Two protons and seven neutrons in the 0g9/2 shell with a delta force: bounds on the lowest I = 3/2, T = 5/2 level

Two protons and seven neutrons occupy one j = 9/2 orbit, a finite basis of 20 states, as in the simplest model of ⁸⁹Mo on a ⁸⁰Zr core. In MeV,
H = −2 n₀ − 1.55 n₁ − 0.48 n₂ − 0.67 n₃ − 0.25 n₄ − 0.55 n₅ − 0.15 n₆ − 0.6 n₇ − 0.08 n₈ − 1.09 n₉,
where n_J counts the pairs of angular momentum J = 0, …, 9 (isospin 1 for even J, 0 for odd). The pair energies are those of an attractive contact force whose spin-triplet strength is 1.5 times its singlet strength, scaled and rounded. Bound E, the lowest of the 15 levels with total spin I = 3/2 and isospin T = 5/2.

Bounds are rounded outwards (lower ones down, upper ones up), and the certificate's collected terms down. Gaps and percentages come from the printed numbers.

⟨H⟩ depends only on the mean n_J ≥ 0, so minimizing it under any conditions that every state obeys bounds E from below. There are 9·8/2 = 36 pairs, so E ≥ 36·(−2) = −72. Written as a sum over pairs, T² fixes Y = n₀ + n₂ + n₄ + n₆ + n₈ at T(T + 1)/2 + 3·9·7/8 = 28. Likewise I² fixes X = 2 n₁ + 6 n₂ + 12 n₃ + 20 n₄ + 30 n₅ + 42 n₆ + 56 n₇ + 72 n₈ + 90 n₉ at I(I + 1) + 9·7·j(j + 1) = 15/4 + 6237/4 = 1563. These sum rules give −42.24, at n₀ = 391/24, n₈ = 281/24 and n₉ = 8.

The square of the rank-k multipole operator (k = 2, …, 9) can't be negative. Recoupled into pairs, it is G_k = 9 + 2 Σ R_k(J) n_J ≥ 0, with R_k(J) = −10(−1)^J{9/2 9/2 J; 9/2 9/2 k} (a 6j symbol). The isovector one (k ≥ 1) is G′_k = 27 + 2 (Σ_(J even) − 3 Σ_(J odd)) R_k(J) n_J ≥ 0. The SO(5) quasi-spin Casimir gives n₀ = [(9 − v)(17 − v)/4 + t(t + 1) − 35/4]/10 at seniority v and reduced isospin t. State counting allows (v, t) = (3, 3/2), (3, 1/2), (5, 3/2) and (5, 1/2), with n₀ = 8/5, 13/10, 7/10 and 2/5, so 2/5 ≤ n₀ ≤ 8/5.

Of these 19 inequalities the minimum violates ten. Each step imposes the violated one that raises the bound most. Only the closest runners-up are named, and bounds come from the unrounded minima.
1. Imposing n₀ ≤ 8/5 gives E ≥ −20.45, at n₀ = 8/5, n₂ ≈ 16.03, n₈ ≈ 10.37 and n₉ = 8. In its place, G₅ (which was −28) would give −26.43, G₃ (which was −30) would give −29.78 and G₇ (which was −24) would give −30.59.
2. G₃ = 9 − (6006 n₀ + 4550 n₁ + 2093 n₂ − 555 n₃ − 2429 n₄ − 2709 n₅ − 1120 n₆ + 1568 n₇ + 2940 n₈ − 1764 n₉)/3003 is −10.8 there. Imposing G₃ ≥ 0 gives E ≥ −19.46, at n₀ = 8/5, n₂ ≈ 12.01, n₆ ≈ 8.85, n₈ ≈ 5.55 and n₉ = 8. In its place, G₉ (which was −12) would give −20.17, G₆ (which was −5.0) would give −20.18 and G′₁ (which was −34) would give −20.27.
3. G′₁ = 27 − (198 n₀ − 570 n₁ + 174 n₂ − 450 n₃ + 118 n₄ − 234 n₅ + 30 n₆ + 78 n₇ − 90 n₈ + 486 n₉)/99 is −34.2 there. Imposing G′₁ ≥ 0 gives E ≥ −18.74, at n₀ = 8/5, n₁ ≈ 2.406, n₂ ≈ 6.584, n₆ ≈ 13.719, n₈ ≈ 6.097 and n₉ ≈ 5.594. In its place, G₉ (which was −7.5) would give −18.90.
4. G′₂ = 27 + (66 n₀ − 174 n₁ + 43 n₂ − 69 n₃ + n₄ + 57 n₅ − 32 n₆ + 96 n₇ − 12 n₈ − 108 n₉)/33 is −7.7 there. Imposing G′₂ ≥ 0 gives E ≥ −18.72, at n₀ = 8/5, n₁ ≈ 2.41, n₂ ≈ 4.65, n₄ ≈ 9.37, n₆ ≈ 1.73, n₈ ≈ 10.65 and n₉ ≈ 5.59. In its place, G₆ (which was −6.1) would give −18.73.
5. G₈ = 9 + (4862 n₀ − 2210 n₁ − 884 n₂ + 2380 n₃ − 2108 n₄ + 1156 n₅ − 425 n₆ + 103 n₇ − 15 n₈ + n₉)/2431 is −0.17 there. Imposing G₈ ≥ 0 gives E ≥ −18.70, at n₀ = 8/5, n₁ ≈ 2.39, n₂ ≈ 4.72, n₄ ≈ 9.12, n₅ ≈ 0.0246, n₆ ≈ 2.01, n₈ ≈ 10.55 and n₉ ≈ 5.59.
Now all 19 hold. For a certificate, subtract the conditions with rounded multipliers, collect terms, and give all 36 pairs the lowest coefficient:
H ≥ H − 1.531 (8/5 − n₀) − 0.1704 G₃ − 0.05875 G′₁ − 0.07045 G′₂ − 0.0981 G₈ − 0.8327 (Y − 28) − 0.005663 (X − 1563)
≥ 23.8123 − 1.1805 n₀ − 1.1808 n₁ − 1.1808 n₂ − 0.9853 n₃ − 1.1809 n₄ − 1.1809 n₅ − 1.1809 n₆ − 0.9910 n₇ − 1.1808 n₈ − 1.1809 n₉
≥ 23.8123 − 36·1.1809 ≥ −18.71. The unrounded certificate, which isn't printed, proves the stronger −18.70.
Leaving out one group at a time, the linear program falls to −19.80 without the odd-rank G_k, to −19.78 without seniority, to −18.90 without the G′_k and to −18.72 without the even-rank G_k.

Trial states in this sector bound E from above. One of greatest G₂, with n_J ≈ 0.77, 0.57, 5.00, 1.58, 5.93, 1.12, 6.50, 1.29, 9.80, 3.44, gives E ≤ −14.25. The best I = 3/2, T = 5/2 vector in 347 determinants (0.1 s), with n_J ≈ 1.46, 0.59, 3.10, 1.09, 6.89, 1.40, 7.52, 1.72, 9.02, 3.20, gives E ≤ −14.91. The best vector's excess of 3.80 MeV over −18.71 comes from the certificate's terms (multiplier times value in the unrounded state), led by 0.07045·15.2 for G′₂ (28%), 0.1704·5.02 for G₃ (23%), 0.05875·10.9 for G′₁ (17%), 0.0981·4.72 for G₈ (12%) and 0.1899·1.72 for n₇ (9%).

For O of the form a†a†a† (T1) or a†a†a (T2), the three-body terms of O†O + OO† ≥ 0 cancel, which leaves 49 matrix conditions on the n_J, of size ≤ 10. Step 5 violates 27, above all T2 at rank 11/2 and isospin 1/2. That one implies 38 n₀ − 12 n₁ − 5 n₂ + 81 n₃ − 20 n₄ + 87 n₅ + 10 n₆ + 30 n₇ + 7 n₈ − 38 n₉ ≥ 0, where step 5 has −290, and this cut alone gives −17.97. With all 49, a minimum (uncertified) has n_J ≈ 1.60, 1.53, 4.41, 0.61, 5.69, 0.90, 6.63, 1.04, 9.67, 3.91.
conditions | E ≥ | gap | time
sum rules | −42.24 | 1271% | <1 ms
linear program | −18.70 | 176% | 3 ms
+ T1 | −17.44 | 118% | 30 ms
+ T2 | −16.68 | 82% | 0.1 s
Gaps to the upper bound are shares of the 2.15 MeV of binding below −12.76, the mean energy of all T = 5/2 states. So −16.68 ≤ E ≤ −14.91 MeV, with the lower bound from the T2 row, whose own certificate isn't printed.

Adding ⟨H⟩ ≤ −14.91 and extremizing each n_J encloses its mean in the true lowest state.
J | linear program | + T1, T2
0 | 0.40 to 1.60 | 0.53 to 1.60
1 | 0.00 to 3.76 | 0.13 to 2.21
2 | 0.03 to 8.58 | 1.81 to 6.39
3 | 0.00 to 4.73 | 0.00 to 2.95
4 | 1.43 to 12.68 | 3.40 to 9.82
5 | 0.00 to 4.24 | 0.09 to 2.71
6 | 1.15 to 15.53 | 4.64 to 13.04
7 | 0.00 to 5.44 | 0.28 to 4.11
8 | 4.13 to 12.87 | 6.30 to 11.32
9 | 1.00 to 5.60 | 1.72 to 4.25